The first gap of the optical superlattice 3 cos 8x + 2 cos 10x

An atom on the infinite line has H = −d²/dx² + V with V = 3 cos 8x + 2 cos 10x, of period π, in recoil units. Bound the gap between bands 1 and 2.

Bounds are rounded outwards (lower ones down, upper ones up). Percentages, and bounds on the gap for this V, come from the printed numbers.

V is even, so by Floquet theory gap n lies between the levels aₙ and bₙ that grow out of cos nx and sin nx. Here they are a₁ and b₁, of antiperiod π. Subdividing the period proves V ≥ v = −4.71, against −5 from the amplitudes alone.

a₁ is the lowest level among cos x, cos 3x, cos 5x, …, where
V cos x = 1.5 cos 7x + 2.5 cos 9x + cos 11x
V cos 3x = 1.5 cos 5x + cos 7x + 1.5 cos 11x + cos 13x
V cos 5x = 1.5 cos 3x + cos 5x + 1.5 cos 13x + cos 15x
V cos 7x = 1.5 cos x + cos 3x + 1.5 cos 15x + cos 17x
V cos 9x = 2.5 cos x + 1.5 cos 17x + cos 19x
Twice the mean of f(H − E)g, for f and g up to cos 9x, is the matrix

  [1 − E, 0, 0, 1.5, 2.5]
  [0, 9 − E, 1.5, 1, 0]
  [0, 1.5, 26 − E, 0, 0]
  [1.5, 1, 0, 49 − E, 0]
  [2.5, 0, 0, 0, 81 − E]

At E = 0.876 its pivots in Gaussian elimination (exact in sign) are 0.124, 8.12, 24.8, 29.9 and −0.914. As one is negative, min–max gives a₁ < 0.876. On the omitted waves H − E ≥ q² + v − E, where q ≥ 11 is the wave number. So the Schur complement is at least the matrix minus Σ uuᵀ/(q² + v − E), with u each wave's column of couplings. For the lower bound take E = 0.866:

omitted | u | denominator
cos 11x | (1, 1.5, 0, 0, 0) | 121 − 4.71 − 0.866 = 115.424
cos 13x | (0, 1, 1.5, 0, 0) | 169 − 4.71 − 0.866 = 163.424
cos 15x | (0, 0, 1, 1.5, 0) | 225 − 4.71 − 0.866 = 219.424
cos 17x | (0, 0, 0, 1, 1.5) | 289 − 4.71 − 0.866 = 283.424
cos 19x | (0, 0, 0, 0, 1) | 361 − 4.71 − 0.866 = 355.424

The entries that change are
(1, 1): 0.134 − 1/115.424 ≈ 0.1253363
(1, 2): 0 − 1.5/115.424 ≈ −0.0129956
(2, 2): 8.134 − 2.25/115.424 − 1/163.424 ≈ 8.1083876
(2, 3): 1.5 − 1.5/163.424 ≈ 1.4908214
(3, 3): 25.134 − 2.25/163.424 − 1/219.424 ≈ 25.1156747
(3, 4): 0 − 1.5/219.424 ≈ −0.0068361
(4, 4): 48.134 − 2.25/219.424 − 1/283.424 ≈ 48.1202176
(4, 5): 0 − 1.5/283.424 ≈ −0.0052924
(5, 5): 80.134 − 2.25/283.424 − 1/355.424 ≈ 80.1232478

The pivots become 0.125, 8.11, 24.8, 30.0 and 0.327. As none is negative, a₁ ≥ 0.866.

b₁ is the lowest level among sin x, sin 3x, sin 5x, …, where
V sin x = −1.5 sin 7x + 0.5 sin 9x + sin 11x
V sin 3x = −1.5 sin 5x − sin 7x + 1.5 sin 11x + sin 13x
V sin 5x = −1.5 sin 3x − sin 5x + 1.5 sin 13x + sin 15x
V sin 7x = −1.5 sin x − sin 3x + 1.5 sin 15x + sin 17x
V sin 9x = 0.5 sin x + 1.5 sin 17x + sin 19x
Up to sin 9x the matrix is

  [1 − E, 0, 0, −1.5, 0.5]
  [0, 9 − E, −1.5, −1, 0]
  [0, −1.5, 24 − E, 0, 0]
  [−1.5, −1, 0, 49 − E, 0]
  [0.5, 0, 0, 0, 81 − E]

At E = 0.95 its pivots are 0.0500, 8.05, 22.8, 2.92 and −1.89. As one is negative, b₁ < 0.95. For the lower bound take E = 0.941:

omitted | u | denominator
sin 11x | (1, 1.5, 0, 0, 0) | 121 − 4.71 − 0.941 = 115.349
sin 13x | (0, 1, 1.5, 0, 0) | 169 − 4.71 − 0.941 = 163.349
sin 15x | (0, 0, 1, 1.5, 0) | 225 − 4.71 − 0.941 = 219.349
sin 17x | (0, 0, 0, 1, 1.5) | 289 − 4.71 − 0.941 = 283.349
sin 19x | (0, 0, 0, 0, 1) | 361 − 4.71 − 0.941 = 355.349

The entries that change are
(1, 1): 0.059 − 1/115.349 ≈ 0.05033066
(1, 2): 0 − 1.5/115.349 ≈ −0.01300401
(2, 2): 8.059 − 2.25/115.349 − 1/163.349 ≈ 8.03337212
(2, 3): −1.5 − 1.5/163.349 ≈ −1.50918279
(3, 3): 23.059 − 2.25/163.349 − 1/219.349 ≈ 23.04066687
(3, 4): 0 − 1.5/219.349 ≈ −0.00683842
(4, 4): 48.059 − 2.25/219.349 − 1/283.349 ≈ 48.04521316
(4, 5): 0 − 1.5/283.349 ≈ −0.00529382
(5, 5): 80.059 − 2.25/283.349 − 1/355.349 ≈ 80.04824513

The pivots become 0.0503, 8.03, 22.8, 3.10 and 3.23. As none is negative, b₁ ≥ 0.941.

So 0.065 ≤ b₁ − a₁ ≤ 0.084. With other numbers of waves in each sector:

waves | a₁ | b₁ | uncertainty/gap | time
1 | [0.85, 1.01] | [0.936, 1.001] | 301% | 2 ms
2 | [0.85, 1.01] | [0.935, 1.001] | 302% | 2 ms
3 | [0.85, 1.01] | [0.935, 1.001] | 302% | 2 ms
4 | [0.861, 0.954] | [0.940, 0.954] | 143% | 2 ms
5 | [0.8663, 0.8752] | [0.9411, 0.9500] | 24% | 2 ms
6 | [0.866660, 0.866698] | [0.941475, 0.941489] | 0.070% | 2 ms
7 | [0.866660, 0.866698] | [0.941475, 0.941489] | 0.070% | 2 ms
8 | [0.866660, 0.866688] | [0.9414758, 0.9414788] | 0.041% | 2 ms
9 | [0.8666609, 0.8666665] | [0.9414758, 0.9414771] | 0.0092% | 2 ms
10 | [0.86666097, 0.86666114] | [0.94147589, 0.94147607] | 0.00047% | 2 ms

The gap therefore lies in [0.07481475, 0.07481510].

A band's Wannier function is centred on x = 0 if its two edges have the same parity, and on π/2 otherwise (Kohn, Zak). Certified with up to 24 waves, and rounded outwards:

band | bottom | top | centre
1 | a₀ ≥ −0.09096 | a₁ ≤ 0.86667 | 0
2 | b₁ ≥ 0.94147 | b₂ ≤ 3.88241 | 0
3 | a₂ ≥ 3.88329 | b₃ ≤ 8.79906 | π/2

Changing one amplitude:

amplitude of cos 10x | a₁ − b₁
−2 | [0.0748, 0.0749]
0 | 0, as the period shortens
1 | [−0.0375, −0.0374]
2 | [−0.0749, −0.0748]
4 | [−0.150, −0.149]
6 | [−0.224, −0.223]